Which solvable potential comes closest to a linear potential with an exponential centre?

In the continuum in three dimensions, H = −∇² + V(r) (ħ = 1, mass ½), with V(r) = r − 2e^(−3r). With n radial nodes, bound the levels (n = 0, ℓ = 3), (n = 1, ℓ = 2), (n = 3, ℓ = 0) and (n = 0, ℓ = 6) by pointwise comparison with solvable potentials. Errors, in brackets, are relative to the kinetic energy.

Bounds are rounded outwards (lower ones down, upper ones up). Errors and the gap come from the printed numbers.

Let U be V plus the centrifugal term. If U − W ≥ c everywhere, min–max puts each level above c plus W's level, and U − W ≤ c puts it below. Each c is proved in interval arithmetic, for rounded parameters. Only some of the forms tried are listed. On each side the last is the best, leaving aside any that barely improves on a simpler one. Errors are measured from the middle of the node count's interval.

For n = 0, ℓ = 3, U = r − 2e^(−3r) + 12/r², and a validated node count gives 5.04989 < E < 5.04990, with a kinetic energy near 1.69.
- The Coulomb form, W = s(s − 1)/r² − b/r, has the level −b²/(2n + 2s)². With s = 4 and b = 10.1: W = 12/r² − 10.1/r and U − W ≥ 6.355, tightest at r ≈ 3.2. Adding −(10.1/8)² ≈ −1.594 gives E ≥ 4.76 (17%).
- The Pöschl–Teller form, W = α²s(s − 1)/sinh²(αr) − α²b(b + 1) sech²(αr), has the level −α²(b − s − 2n)² if b > s + 2n. With α = 0.15, s = 3.74 and b = 18.7: W = 0.230571/sinh²(0.15r) − 8.288775 sech²(0.15r) and U − W ≥ 10.07724, tightest at r ≈ 4.4. Adding −(0.15·14.96)² ≈ −5.03554 gives E ≥ 5.0417 (0.48%).
- From below, the search found no gain from moving s away from 4 in the Coulomb form.
- The oscillator form, W = s(s − 1)/r² + b²r², has the level b(4n + 2s + 1). With s = 4 and b = 0.381: W = 12/r² + 0.145161r² and U − W ≤ 1.723, tightest at r ≈ 3.4. Adding 0.381·9 ≈ 3.429 gives E ≤ 5.16 (6.5%).
- The trigonometric Rosen–Morse form, W = s(s − 1)α²/sin²(αr) − bα cot(αr), has the level −b²/(2n + 2s)² + α²(n + s)² inside a wall at π/α. With α = 0.31, s = 5 and b = 10: W = 1.922/sin²(0.31r) − 3.1 cot(0.31r) and U − W ≤ 3.6666, tightest at r ≈ 4.1. Adding 1.55² − (10/10)² ≈ 1.4025 gives E ≤ 5.070 (1.2%).
- From above, the search found no gain from moving s away from 4 in the oscillator form.
The gap is 1.7%. This is how far the two best curves lie from U:
r | 1.8 | 2.5 | 3.3 | 4.3 | 5.3
probability inside r | 2% | 16% | 49% | 86% | 98%
Pöschl–Teller, below | 0.0431 | 0.0011 | 0.0056 | 0.0002 | 0.0179
trigonometric Rosen–Morse, above | 0.0608 | 0.0082 | 0.0109 | 0.0011 | 0.0957

For n = 1, ℓ = 2, U = r − 2e^(−3r) + 6/r², and a validated node count gives 5.6243 < E < 5.6244, with a kinetic energy near 1.88.
- Coulomb, with s = 3 and b = 9.99: W = 6/r² − 9.99/r and U − W ≥ 6.321, tightest at r ≈ 3.2. Adding −(9.99/8)² ≈ −1.559 gives E ≥ 4.76 (46%).
- Pöschl–Teller, with α = 0.16, s = 2.79 and b = 17.3: W = 0.12784896/sinh²(0.16r) − 8.104704 sech²(0.16r) and U − W ≥ 9.6065, tightest at r ≈ 4.7. Adding −(0.16·12.51)² ≈ −4.0064 gives E ≥ 5.600 (1.3%).
- Oscillator, with s = 3 and b = 0.356: W = 6/r² + 0.126736r² and U − W ≤ 1.973, tightest at r ≈ 4.0. Adding 0.356·11 ≈ 3.916 gives E ≤ 5.89 (14%).
- Trigonometric Rosen–Morse, with α = 0.32, s = 3.98 and b = 8.91: W = 1.21450496/sin²(0.32r) − 2.8512 cot(0.32r) and U − W ≤ 3.9439, tightest at r ≈ 1.7 and 4.8. Adding 1.5936² − (8.91/9.96)² ≈ 1.7393 gives E ≤ 5.684 (3.2%).

For n = 3, ℓ = 0, U = r − 2e^(−3r), and a validated node count gives 6.747 < E < 6.748, with a kinetic energy near 2.28.
- Pöschl–Teller, with α = 0.18, s = 0.84 and b = 15.9: W = −0.00435456/sinh²(0.18r) − 8.706204 sech²(0.18r) and U − W ≥ 9.215, tightest at r ≈ 0.51 and 5.6. Adding −(0.18·9.06)² ≈ −2.660 gives E ≥ 6.55 (8.7%).
- Oscillator, with s = 1 and b = 0.324: W = 0.104976r² and U − W ≤ 2.382, tightest at r ≈ 4.8. Adding 0.324·15 ≈ 4.860 gives E ≤ 7.25 (22%).
- Trigonometric Rosen–Morse, with α = 0.34, s = 2.08 and b = 6.21: W = 0.25968384/sin²(0.34r) − 2.1114 cot(0.34r) and U − W ≤ 4.604, tightest at r ≈ 0.84 and 6.0. Adding 1.7272² − (6.21/10.16)² ≈ 2.610 gives E ≤ 7.22 (21%).

For n = 0, ℓ = 6, U = r − 2e^(−3r) + 42/r², and a validated node count gives 7.15587 < E < 7.15588, with a kinetic energy near 2.39.
- Coulomb, with s = 7 and b = 21.4: W = 42/r² − 21.4/r and U − W ≥ 9.252, tightest at r ≈ 4.6. Adding −(21.4/14)² ≈ −2.337 gives E ≥ 6.91 (10%).
- Pöschl–Teller, with α = 0.11, s = 6.62 and b = 29.9: W = 0.45017324/sinh²(0.11r) − 11.179311 sech²(0.11r) and U − W ≥ 13.70978, tightest at r ≈ 3.7 and 5.7. Adding −(0.11·23.28)² ≈ −6.55770 gives E ≥ 7.1520 (0.16%).
- Oscillator, with s = 7 and b = 0.32: W = 42/r² + 0.1024r² and U − W ≤ 2.4415, tightest at r ≈ 4.9. Adding 0.32·15 ≈ 4.8000 gives E ≤ 7.242 (3.6%).
- Trigonometric Rosen–Morse, with α = 0.21, s = 8.82 and b = 22.1: W = 3.04168284/sin²(0.21r) − 4.641 cot(0.21r) and U − W ≤ 5.30344, tightest at r ≈ 5.7. Adding 1.8522² − (22.1/17.64)² ≈ 1.86105 gives E ≤ 7.1645 (0.36%).

By these comparisons, the step from (n = 0, ℓ = 3) up to (n = 1, ℓ = 2) is between 0.53 and 0.65, which proves their order.